The transverse-field Ising model on an 11-site fragment of the face-centred cubic lattice, at Γ = 1

With Pauli matrices on 11 sites, H = C − Γ Σ Xᵢ and C = Σ J ZᵢZⱼ over 24 bonds:
J = 2 on 3–4, 3–6, 4–8, 5–9, 5–10, 9–10
J = 1 on 1–4, 2–4, 3–7, 6–10, 7–8, 8–11, 10–11
J = −1 on 1–2, 1–3, 2–3, 3–8, 4–7, 5–6, 6–7, 6–9, 6–11, 7–10, 7–11
Bound the lowest energy E₀.

Bounds are rounded outwards (lower ones down, upper ones up), and the values g(b) are rounded down before they are summed. Errors come from the printed bounds.

C is least, −24, in 2 configurations, such as {1,2,3,8,10} down, which frustrates 5–9, 7–10. So −24 − 11×1 = −35 ≤ E₀ ≤ −24. Give each site half of its bonds' energy, of size at most ½Σ|J|. Xᵢ anticommutes with that, so E₀ ≥ −2×√(1² + 1.5²) − √(1² + 2²) − 3×√(1² + 2.5²) − √(1² + 3²) − 3×√(1² + 3.5²) − √(1² + 4²) ≥ −32.125. That ignores frustration. Sharing out only 0.5C, and bounding the rest by C's minimum, E₀ ≥ −0.5×24 − 2×√(1² + 0.75²) − √(1² + 1²) − 3×√(1² + 1.25²) − √(1² + 1.5²) − 3×√(1² + 1.75²) − √(1² + 2²) ≥ −30.803.

No off-diagonal element is positive, so E₀ ≥ min Hψ/ψ over configurations, for any ψ > 0 (Barta). Take ψ = r^(C/2) with r = 0.72. If flipping site i raises C by 2bᵢ, then Hψ/ψ = Σ g(bᵢ) with g(b) = −b/2 − 0.72ᵇ, which is at least −4.073 at b = 8, −3.601 at 7, −3.14 at 6, −2.694 at 5, −2.269 at 4, −1.874 at 3, −1.519 at 2, −1.22 at 1, −1 at 0, −0.889 at −1, −0.93 at −2, −1.18 at −3, −1.722 at −4, −2.669 at −5, −4.179 at −6, −6.47 at −7, −9.847 at −8. The worst configuration at 8 of the 22 values of C:
C | configurations | down spins of the worst | Hψ/ψ
−24 | 2 | {1,2,3,8,10} | g(8) + 2g(7) + 2g(5) + 2g(4) + 2g(3) + 2g(1) ≥ −27.389
−22 | 4 | {1,2,3,5,8,10} | g(8) + g(7) + 3g(5) + 2g(4) + 2g(3) + g(1) + g(−1) ≥ −26.151
−20 | 4 | {1,2,3,5,8} | g(8) + g(7) + g(6) + g(5) + 4g(3) + g(2) + g(1) + g(−1) ≥ −24.632
−10 | 60 | {1,2,3,6,8,10} | g(7) + g(5) + g(4) + 3g(3) + 2g(2) + 2g(−1) + g(−7) ≥ −25.472
−2 | 264 | {1,2,3,7,8} | g(6) + g(5) + 4g(3) + g(0) + 2g(−3) + g(−6) + g(−7) ≥ −27.339
4 | 242 | {1,2,5,8,9,10} | g(4) + 2g(3) + g(2) + 2g(1) + g(−1) + g(−3) + 2g(−5) + g(−8) ≥ −27.23
12 | 54 | {3,4,6,7} | g(3) + 3g(1) + g(0) + g(−3) + g(−4) + 3g(−5) + g(−8) ≥ −27.29
18 | 2 | {3,6,7} | 2g(−1) + g(−2) + 3g(−3) + 2g(−4) + 3g(−5) ≥ −17.699
The other 14 values of C give at least −27.046, so Barta's bound is E₀ ≥ −27.389.

The eigenvector certifies −25.81657 ≤ E₀ ≤ −25.81656. It has mean X ≈ 0.31, and weight ≈ 0.65 on the 2 minima of C. Optimized Barta and Rayleigh bounds, with sizes counted after symmetry, and errors from that upper end relative to the 1.81656 that it gains below −24:
  log ψ ∝ C (1 parameter): −27.380 (86%) and −25.281 (29%)
  a weight per bond (20 parameters, 0.2 s): −26.036 (12%) and −25.672 (8.0%)
  + ZᵢZⱼ at distance 2 (33 parameters, 0.2 s): −25.951 (7.4%) and −25.755 (3.4%)
  + all ZᵢZⱼ (38 parameters, 0.1 s): −25.925 (6.0%) and −25.768 (2.7%)
  + any function of each bᵢ (70 parameters, 0.9 s): −25.828 (0.63%) and −25.8131 (0.19%)
Minimizing ⟨H⟩ subject only to ⟨O†O⟩ ≥ 0 needs no enumeration. It gives −26.245 (24%; 123 moments) with O spanned by 1 and single Paulis, −26.141 (18%; 377 moments) with bond ZZ too and −25.8192 (0.15%; 2809 moments, 7 s) with all bond strings.

The two simple lower bounds at other fields, each retuned, with wC shared out among the sites and the rest bounded by C's minimum:
Γ | w | anticommutation ≥ | r | Barta ≥ | E₀ ≤
0.25 | 0.1 | −25.72 | 0.6 | −24.53 | −24.12
3 | 1 | −45.11 | 0.8578 | −41.90 | −37.94
10 | 1 | −114.35 | 0.95 | −112.92 | −111.11